Foreseeing from small pieces where a 2-RDM bound needs help: the π electrons of para-xylylene with its C6–H14 bond stretched to 1.45 Å

para-xylylene (C₈H₈, SMILES C=C1C=CC(=C)C=C1, with its heavy atoms numbered from the left), with its C6–H14 bond stretched from 1.08 to 1.45 Å. Bond lengths in Å: C1–C2, C5–C6 1.35; C3–C4, C7–C8 1.34. We keep 8 electrons in 8 localized RHF/6-31G orbitals, and freeze the other 48. Filled in the mean field: 1 = π(C3–C4), 2 = π(C7–C8), 3 = π(C1–C2), 4 = π(C5–C6). Empty: 5 = π*(C3–C4), 6 = π*(C7–C8), 7 = π*(C1–C2), 8 = π*(C5–C6).

H = Σ h_pq E_pq + ½ Σ (pq|rs)(E_pq E_rs − δ_qr E_ps), where E_pq = a_p†a_q + b_p†b_q, and a and b annihilate up and down electrons. Our bounds are for this finite model, defined by these rounded integrals, with h_pq = h_qp, (pq|rs) = (qp|rs) = (rs|pq) and all others zero. Repulsion integrals under 15 were replaced by their mean field. All energies are in millihartree.
h11 = −2086, h22 = −2082, h33 = −1949, h44 = −1955, h55 = −1776, h66 = −1772, h77 = −1670, h88 = −1677, h12 = −30, h13 = −60, h14 = −61, h17 = 12, h18 = −13, h23 = −60, h24 = −60, h27 = 12, h28 = −13, h34 = 27, h35 = −11, h36 = 11, h37 = 203, h38 = 25, h45 = 10, h46 = −10, h47 = −25, h48 = −204, h56 = −38, h57 = 88, h58 = 87, h67 = −87, h68 = −88, h78 = −21
(11|11) = 435, (11|22) = 194, (11|33) = 216, (11|44) = 216, (11|55) = 449, (11|66) = 193, (11|77) = 227, (11|88) = 228, (22|22) = 435, (22|33) = 216, (22|44) = 216, (22|55) = 193, (22|66) = 449, (22|77) = 228, (22|88) = 228, (33|33) = 427, (33|44) = 137, (33|55) = 224, (33|66) = 223, (33|77) = 443, (33|88) = 141, (44|44) = 429, (44|55) = 223, (44|66) = 223, (44|77) = 141, (44|88) = 444, (55|55) = 486, (55|66) = 194, (55|77) = 236, (55|88) = 235, (66|66) = 487, (66|77) = 235, (66|88) = 235, (77|77) = 484, (77|88) = 145, (88|88) = 483
(15|15) = 130, (26|26) = 130, (37|37) = 128, (48|48) = 129
(11|17) = 35, (11|18) = −36, (11|35) = 36, (11|37) = −40, (11|45) = −35, (11|48) = 40, (22|27) = 35, (22|28) = −36, (22|36) = −35, (22|37) = −40, (22|46) = 35, (22|48) = 40, (33|15) = 38, (33|17) = −34, (33|26) = −37, (33|27) = −34, (33|35) = −37, (33|36) = 37, (33|38) = 23, (33|47) = 24, (33|48) = 22, (44|15) = −37, (44|18) = 34, (44|26) = 38, (44|28) = 34, (44|37) = −22, (44|38) = −24, (44|45) = 37, (44|46) = −37, (44|47) = −23, (55|17) = 38, (55|18) = −38, (55|35) = 39, (55|37) = −40, (55|45) = −38, (55|48) = 40, (66|27) = 38, (66|28) = −38, (66|36) = −39, (66|37) = −40, (66|46) = 38, (66|48) = 40, (77|15) = 41, (77|17) = −37, (77|23) = 15, (77|26) = −41, (77|27) = −38, (77|35) = −39, (77|36) = 39, (77|37) = −17, (77|38) = 24, (77|45) = −15, (77|47) = 26, (77|48) = 23, (88|14) = 15, (88|15) = −41, (88|18) = 38, (88|26) = 41, (88|28) = 38, (88|37) = −23, (88|38) = −26, (88|45) = 39, (88|46) = −39, (88|47) = −24, (88|48) = 17
(13|15) = 23, (13|37) = −20, (14|15) = −23, (14|48) = 20, (15|57) = 25, (15|58) = −25, (23|26) = −22, (23|37) = −20, (24|26) = 22, (24|48) = 20, (26|67) = 25, (26|68) = −25, (37|57) = −25, (37|67) = 25, (48|58) = 25, (48|68) = −25

We want to raise a lower bound on the energy E of the lowest singlet. In a large molecule, trying every condition would be too slow. Can small pieces of it, as in the method of increments, tell us which to add? The variational 2-RDM (two-electron reduced density matrix) lower bound, or bootstrap, is a semidefinite program. Its unknowns are the one- and two-body moments (expectation values), and it minimizes ⟨H⟩ under conditions that the true state meets. The moments that it finds, the minimizer, need not be those of any state. They can be taken real, and averaged over spin rotations. We start with the sum rules ⟨N⟩ = 8, ⟨E_pq N⟩ = 8⟨E_pq⟩ and ⟨S²⟩ = 0, and with ⟨O†O⟩ ≥ 0 for every O that removes two electrons (the P condition), adds two (Q) or moves one (G). At each step we try several further conditions, and keep the cheapest that gains at least three quarters as much as the best.

For orbital 1, say, α1 = a1†a1, β1 = b1†b1, α1′ = 1 − α1, n1 = E11, m1 = 2 − n1, and d1 projects on double occupation. A configuration lists the number of electrons in each orbital. The upper bound comes from a truncated configuration-interaction (CI) trial state, here CI with at most two singly occupied orbitals, at −9737.455. Its main configurations, with their weights rounded down, are 22220000 85.3%, 20220200 3.2%, 02222000 3.1%, 22200002 3.1%, 22020020 3.0%, 00222200 0.11%. We build several such states with the help of full CI, which is affordable here, and pick one with a small error. Full CI also guides the search, by showing how much is left to gain. Numbers are computed in floating point unless they are called proved. Proved bounds are rounded outwards. Unproved energies and gains can be off by 1 in their last digit, as we round them so that they add up. Working uses the printed numbers, an expectation value given without working uses the unrounded moments, and a 0 may be a small number rounded.

We group each empty orbital with the filled one with which it has the largest exchange integral (pq|pq), which gives {1,5}, {2,6}, {3,7} and {4,8}. A piece is a few of these groups, with the other orbitals frozen at their mean-field occupations. P, Q and G are exact for two electrons or two holes, so the error starts with pairs of groups. We compare them with the lowest singlet of each such piece that has two to four empty orbitals.
piece | filled orbitals | gap
{1,2,5,6} | π(C3–C4) and π(C7–C8) | 0.009
{1,3,5,7} | π(C3–C4) and π(C1–C2) | 0.429
{1,4,5,8} | π(C3–C4) and π(C5–C6) | 0.490
{2,3,6,7} | π(C7–C8) and π(C1–C2) | 0.493
{2,4,6,8} | π(C7–C8) and π(C5–C6) | 0.460
{3,4,7,8} | π(C1–C2) and π(C5–C6) | 0.228
If these errors simply added, the whole bound's would be 2.109.

Step 1. P, Q and G give −9751.589, which leaves a gap of 14.134. We show a few of the moments, rounded, in units of 10⁻³. We mostly pick ones that differ a lot from the trial state's, or that a test below depends on.
moment | meaning | trial state | minimizer
d7 | π*(C1–C2) doubly occupied | 35 | 48
m3 | holes in π(C1–C2) | 76 | 130
m1n5 | holes in π(C3–C4) times electrons in π*(C3–C4) | 148 | 192
m1n7 | holes in π(C3–C4) times electrons in π*(C1–C2) | 9 | 75
m4n5 | holes in π(C5–C6) times electrons in π*(C3–C4) | 9 | 93
E54 | an electron from π(C5–C6) to π*(C3–C4) | 32 | 37
E76 | an electron from π*(C7–C8) to π*(C1–C2) | 15 | 38
Against the trial state, the minimizer changes the terms of H that move no electrons by +67.76. Among the others, it saves most on moving an electron from π(C5–C6) to π*(C3–C4) (−4.96), then a pair from π(C3–C4) to π*(C3–C4) (−4.27), then an electron from π*(C7–C8) to π*(C5–C6) (−4.15).
With K = n5 + n6 + n7 + n8 electrons excited, ⟨K(K − 1)⟩/⟨K⟩ would be 1 for double excitations alone. It is 1.21 in the trial state and 2.46 in the minimizer, whose excitations come in larger bunches.

To find the numbered tests, we scan thousands of simple inequalities at the minimizer, and pick a few that it breaks, favouring short ones with a large estimated gain.

Erdahl's T1 condition is ⟨O†O + OO†⟩ ≥ 0 for any sum O of products of three annihilators. The three-body terms cancel.
(1) This tests the amplitude for moving an electron from π(C5–C6) to π*(C3–C4) with the T1 operators u = a1a5a7, v = a1a4a7 and w = a4a7a8, writing (u,v) for ⟨u†v + vu†⟩.
(u,u) = ⟨α1α5α7 + α1′α5′α7′⟩ = ⟨α1′ − α1′α5 − α1′α7 + α5α7⟩ = 57 − 48 − 20 + 17 = 6
(v,v) = ⟨α1α4α7 + α1′α4′α7′⟩ = ⟨α7 + α1′α4′ − α1′α7 − α4′α7⟩ = 63 + 19 − 20 − 23 = 39
(w,w) = ⟨α4α7α8 + α4′α7′α8′⟩ = ⟨α4′ − α4′α7 − α4′α8 + α7α8⟩ = 62 − 23 − 47 + 17 = 9
(u,v) = ⟨−a5†a4α1′ + a5†a4α7⟩ = −(−2) + 17 = 19
(u,w) = ⟨−a4†a8†a5a1⟩ = 2
(v,w) = ⟨−a8†a1α4′ + a8†a1α7⟩ = −4 + (−7) = −11
For O = 2u − v − w, (O,O) = 4(6) + 39 + 9 − 4(19) − 4(2) + 2(−11) = −34, which is impossible. The trial state gives 32.

T2 is like T1, but for products of a creator followed by two annihilators.
(2) This tests the amplitude for moving an electron from π*(C7–C8) to π*(C1–C2) with the T2 operators u = b6†a6a7, v = b7†a6a7 and w = b7†a2a6.
(u,u) = ⟨α6β6′α7 + α6′β6α7′⟩ = ⟨β6 − α6β6 + α6α7 − β6α7⟩ = 58 − 47 + 14 − 17 = 8
(v,v) = ⟨α6α7β7′ + α6′α7′β7⟩ = ⟨β7 + α6α7 − α6β7 − α7β7⟩ = 63 + 14 − 17 − 48 = 12
(w,w) = ⟨α2α6β7′ + α2′α6′β7⟩ = ⟨α6 − α2′α6 + α2′β7 − α6β7⟩ = 58 − 48 + 18 − 17 = 11
(u,v) = ⟨b7†b6 − b7†b6α6 − b7†b6α7⟩ = 19 − 3 − 3 = 13
(u,w) = ⟨a7†b7†b6a2⟩ = 1
(v,w) = ⟨−a7†a2α6 + a7†a2β7⟩ = −(−3) + 4 = 7
For O = 2u − 2v + w, (O,O) = 4(8) + 4(12) + 11 − 8(13) + 4(1) − 4(7) = −37, which is impossible. The trial state gives 11.1.

Braces limit O to some orbitals. Doublet or quartet limits O to that spin. We can ask that a few orbitals have a positive reduced density matrix, with only the electron numbers and spins that the other orbitals can complete. Its higher moments are new unknowns, shared with any other condition on those orbitals.
A condition's cost is its number of Lagrange multipliers: one for an equation or inequality, and r(r + 1)/2 for each spin block with r rows, which makes 6304 for P, Q and G. Its gain is the rise in the bound when we add it and solve again. Its gain in its piece is defined in the same way, for the piece made of its own orbitals, with the conditions kept so far that lie there.
condition | cost | gain in its piece | gain
T1 on {3,4,7,8} | 220 | 0.194 | 0.055
quartet T2 on {2,4,6,8} | 300 | 0.454 | 0.706
density matrix of {1,2,5,6} | 945 | 0.009 | 0.385
density matrix of {1,3,5,7} | 945 | 0.429 | 2.256
density matrix of {1,4,5,8} | 945 | 0.490 | 2.413
density matrix of {2,3,6,7} | 945 | 0.493 | 2.163
We keep the density matrix of {1,4,5,8}, and the gap falls to 11.721.

Step 2. The unit is now 10⁻⁴.
moment | meaning | trial state | minimizer
m1n7 | holes in π(C3–C4) times electrons in π*(C1–C2) | 85 | 685
m3n5 | holes in π(C1–C2) times electrons in π*(C3–C4) | 87 | 849
m4n7 | holes in π(C5–C6) times electrons in π*(C1–C2) | 63 | 786
E86 | an electron from π*(C7–C8) to π*(C5–C6) | 152 | 381
E62² | a pair from π(C7–C8) to π*(C7–C8) | −3700 | −4020
⟨K(K − 1)⟩/⟨K⟩ is 2.26, against 1.21 in the trial state.

The negative eigenvalues of the whole T1 matrix, over spin orbitals, add up to −11388 in those units, with most weight on products of the orbitals 157 (5%), 267 (5%), 236 (5%) and 135 (4%). Those of T2 add up to −45581, led by 7†48 (1%), 5†26 (1%), 6†15 (1%) and 8†37 (1%).

(3) This tests the amplitude for moving an electron from π(C5–C6) to π*(C3–C4) with the T1 operators u = a1a5a7, v = a1a5a8 and w = a1a4a7.
(u,u) = ⟨α1α5α7 + α1′α5′α7′⟩ = ⟨α1′ − α1′α5 − α1′α7 + α5α7⟩ = 538 − 455 − 181 + 142 = 44
(v,v) = ⟨α1α5α8 + α1′α5′α8′⟩ = ⟨α1′ − α1′α5 − α1′α8 + α5α8⟩ = 538 − 455 − 103 + 60 = 40
(w,w) = ⟨α1α4α7 + α1′α4′α7′⟩ = ⟨α7 + α1′α4′ − α1′α7 − α4′α7⟩ = 613 + 62 − 181 − 213 = 281
(u,v) = ⟨−a8†a7α1′ + a8†a7α5⟩ = −7 + (−38) = −45
(u,w) = ⟨−a5†a4α1′ + a5†a4α7⟩ = −(−16) + 125 = 141
(v,w) = ⟨a5†a8†a7a4⟩ = −2
For O = 3u + 2v − w, (O,O) = 9(44) + 4(40) + 281 + 12(−45) − 6(141) − 4(−2) = −541, which is impossible. The trial state gives 336.

(4) This tests the amplitude for moving an electron from π*(C7–C8) to π*(C5–C6) with the T2 operators u = b6†a6a8, v = b8†a6a8 and w = b6†a4a8.
(u,u) = ⟨α6β6′α8 + α6′β6α8′⟩ = ⟨β6 − α6β6 + α6α8 − β6α8⟩ = 578 − 475 + 140 − 162 = 81
(v,v) = ⟨α6α8β8′ + α6′α8′β8⟩ = ⟨β8 + α6α8 − α6β8 − α8β8⟩ = 570 + 140 − 162 − 434 = 114
(w,w) = ⟨α4β6′α8 + α4′β6α8′⟩ = ⟨α8 + α4′β6 − α4′α8 − β6α8⟩ = 570 + 183 − 449 − 162 = 142
(u,v) = ⟨b8†b6 − b8†b6α6 − b8†b6α8⟩ = 191 − 38 − 27 = 126
(u,w) = ⟨−a6†a4β6 + a6†a4α8⟩ = −(−31) + 27 = 58
(v,w) = ⟨−a6†b6†b8a4⟩ = 8
For O = 4u − 3v − w, (O,O) = 16(81) + 9(114) + 142 − 24(126) − 8(58) + 6(8) = −976, which is impossible. The trial state gives 289.

T2′ extends T2 by letting each of its two squares add its own single annihilators, on any of the same orbitals, to O.
condition | cost | gain in its piece | gain
T1 on {1,2,5,6} | 220 | 0.008 | 0.010
T1 on {2,4,6,8} | 220 | 0.454 | 0.695
density matrix of {1,3,5,7} | 945 | 0.429 | 1.862
density matrix of {2,3,6,7} | 945 | 0.493 | 1.861
density matrix of {3,4,7,8} | 945 | 0.228 | 1.329
T1 on {1,2,3,5,6,7} | 2695 | 1.751 | 2.990
T2′ on {1,3,5,7} | 2928 | 0.429 | 1.134
We keep T1 on {1,2,3,5,6,7}, and the gap falls to 8.731.

Step 3.
moment | meaning | trial state | minimizer
m1n5 | holes in π(C3–C4) times electrons in π*(C3–C4) | 1478 | 1734
m1n7 | holes in π(C3–C4) times electrons in π*(C1–C2) | 85 | 622
m4n7 | holes in π(C5–C6) times electrons in π*(C1–C2) | 63 | 717
n7n8 | electrons in π*(C1–C2) times electrons in π*(C5–C6) | 58 | 672
E86 | an electron from π*(C7–C8) to π*(C5–C6) | 152 | 359
⟨K(K − 1)⟩/⟨K⟩ is 2.19, against 1.21 in the trial state.

(5) This tests the amplitude for moving an electron from π(C5–C6) to π*(C3–C4) with the T1 operators u = a1a5a7, v = a1a4a7 and w = a1a5a8.
(u,u) = ⟨α1α5α7 + α1′α5′α7′⟩ = ⟨α1′ − α1′α5 − α1′α7 + α5α7⟩ = 499 − 432 − 163 + 133 = 37
(v,v) = ⟨α1α4α7 + α1′α4′α7′⟩ = ⟨α7 + α1′α4′ − α1′α7 − α4′α7⟩ = 535 + 55 − 163 − 190 = 237
(w,w) = ⟨α1α5α8 + α1′α5′α8′⟩ = ⟨α1′ − α1′α5 − α1′α8 + α5α8⟩ = 499 − 432 − 94 + 53 = 26
(u,v) = ⟨−a5†a4α1′ + a5†a4α7⟩ = −(−13) + 124 = 137
(u,w) = ⟨−a8†a7α1′ + a8†a7α5⟩ = −3 + (−38) = −41
(v,w) = ⟨a5†a8†a7a4⟩ = −4
For O = 2u − v + w, (O,O) = 4(37) + 237 + 26 − 4(137) + 4(−41) − 2(−4) = −293, which is impossible. The trial state gives 319.

From here on, if no candidate gains much, we also try T2′ on one or two pieces of three groups, which we pick by an estimate on the whole molecule.
condition | cost | gain in its piece | gain
quartet T2 on {1,2,5,6} | 300 | 0.008 | 0.000
quartet T2 on {2,3,6,7} | 300 | 0.477 | 0.050
density matrix of {1,3,5,7} | 945 | 0.429 | 0.642
density matrix of {2,4,6,8} | 945 | 0.460 | 1.934
density matrix of {3,4,7,8} | 945 | 0.228 | 1.203
T1 on {1,3,4,5,7,8} | 2695 | 1.628 | 1.402
T1 on {2,3,4,6,7,8} | 2695 | 2.685 | 2.221
T2′ on {1,4,5,8} | 2928 | 0.000 | 0.000
We keep the density matrix of {2,4,6,8}, and the gap falls to 6.797.

Step 4.
moment | meaning | trial state | minimizer
m1n5 | holes in π(C3–C4) times electrons in π*(C3–C4) | 1478 | 1732
m1n7 | holes in π(C3–C4) times electrons in π*(C1–C2) | 85 | 605
m3m4 | holes in π(C1–C2) times holes in π(C5–C6) | 60 | 694
m4n7 | holes in π(C5–C6) times electrons in π*(C1–C2) | 63 | 705
E86 | an electron from π*(C7–C8) to π*(C5–C6) | 152 | 328
Against the trial state, the minimizer changes the terms of H that move no electrons by +38.19. Among the others, it saves most on moving an electron from π*(C7–C8) to π*(C5–C6) (−3.11), then an electron from π*(C3–C4) to π*(C1–C2) (−2.84), then an electron from π*(C3–C4) to π*(C5–C6) (−2.80).
⟨K(K − 1)⟩/⟨K⟩ is 2.08, against 1.21 in the trial state.

The negative eigenvalues of T1 add up to −5823, led by 348 (7%), 157 (6%), 236 (4%) and 347 (4%). Those of T2 add up to −23722, led by 7†48 (2%), 3†48 (2%), 3†15 (2%) and 7†37 (2%).

(6) This tests the amplitude for moving an electron from π(C5–C6) to π*(C3–C4) with the T1 operators u = a1a5a7, v = a1a3a5 and w = a1a4a7.
(u,u) = ⟨α1α5α7 + α1′α5′α7′⟩ = ⟨α1′ − α1′α5 − α1′α7 + α5α7⟩ = 495 − 432 − 159 + 130 = 34
(v,v) = ⟨α1α3α5 + α1′α3′α5′⟩ = ⟨α5 + α1′α3′ − α1′α5 − α3′α5⟩ = 514 + 126 − 432 − 185 = 23
(w,w) = ⟨α1α4α7 + α1′α4′α7′⟩ = ⟨α7 + α1′α4′ − α1′α7 − α4′α7⟩ = 518 + 50 − 159 − 182 = 227
(u,v) = ⟨a7†a3α1′ − a7†a3α5⟩ = −7 − 0 = −7
(u,w) = ⟨−a5†a4α1′ + a5†a4α7⟩ = −(−12) + 121 = 133
(v,w) = ⟨a4†a7†a5a3⟩ = 23
For O = 2u + v − w, (O,O) = 4(34) + 23 + 227 + 4(−7) − 4(133) − 2(23) = −220, which is impossible. The trial state gives 326.

condition | cost | gain in its piece | gain
T1 on {1,3,5,7} | 220 | 0.424 | 0.000
T1 on {1,4,5,8} | 220 | 0.000 | 0.000
density matrix of {1,2,5,6} | 945 | 0.009 | 0.001
density matrix of {2,3,6,7} | 945 | 0.493 | 0.403
density matrix of {3,4,7,8} | 945 | 0.228 | 1.031
T1 on {1,3,4,5,7,8} | 2695 | 1.628 | 1.345
T1 on {2,3,4,6,7,8} | 2695 | 1.492 | 0.735
T2′ on {2,4,6,8} | 2928 | 0.000 | 0.000
quartet T2 on {1,2,4,5,6,8} | 4095 | 0.238 | 0.436
We keep the density matrix of {3,4,7,8}, and the gap falls to 5.766.

At three of the four steps, a condition with the largest gain in its piece also gained most in the whole. These four additions cost 5530. Leaving out each addition in turn would lose 1.992, 2.728, 1.762 and 1.031. For comparison, P, Q and G would leave 3.598 with all of T1 at a cost of 15792, or 0.851 with all of T2′ at a cost of 164856.

For the conditions that we kept, the Lagrange multipliers write H as a constant plus terms with nonnegative expectation values (a sum-of-squares certificate, too long to print). Rounding them and the trial state, checking in exact arithmetic and rounding the result outwards proves −9743.222 ≤ E ≤ −9737.455.
Evaluating the certificate in the trial state shows where the remaining gap is, rounded so as to add up: 0.353 in P, 0.362 in Q, 2.911 in G, 0.510 in the density matrix of {1,4,5,8}, 0.705 in T1 on {1,2,3,5,6,7}, 0.482 in the density matrix of {2,4,6,8} and 0.443 in the density matrix of {3,4,7,8}. Full CI gives −9738.028, so 0.573 of the gap is the trial state's own error.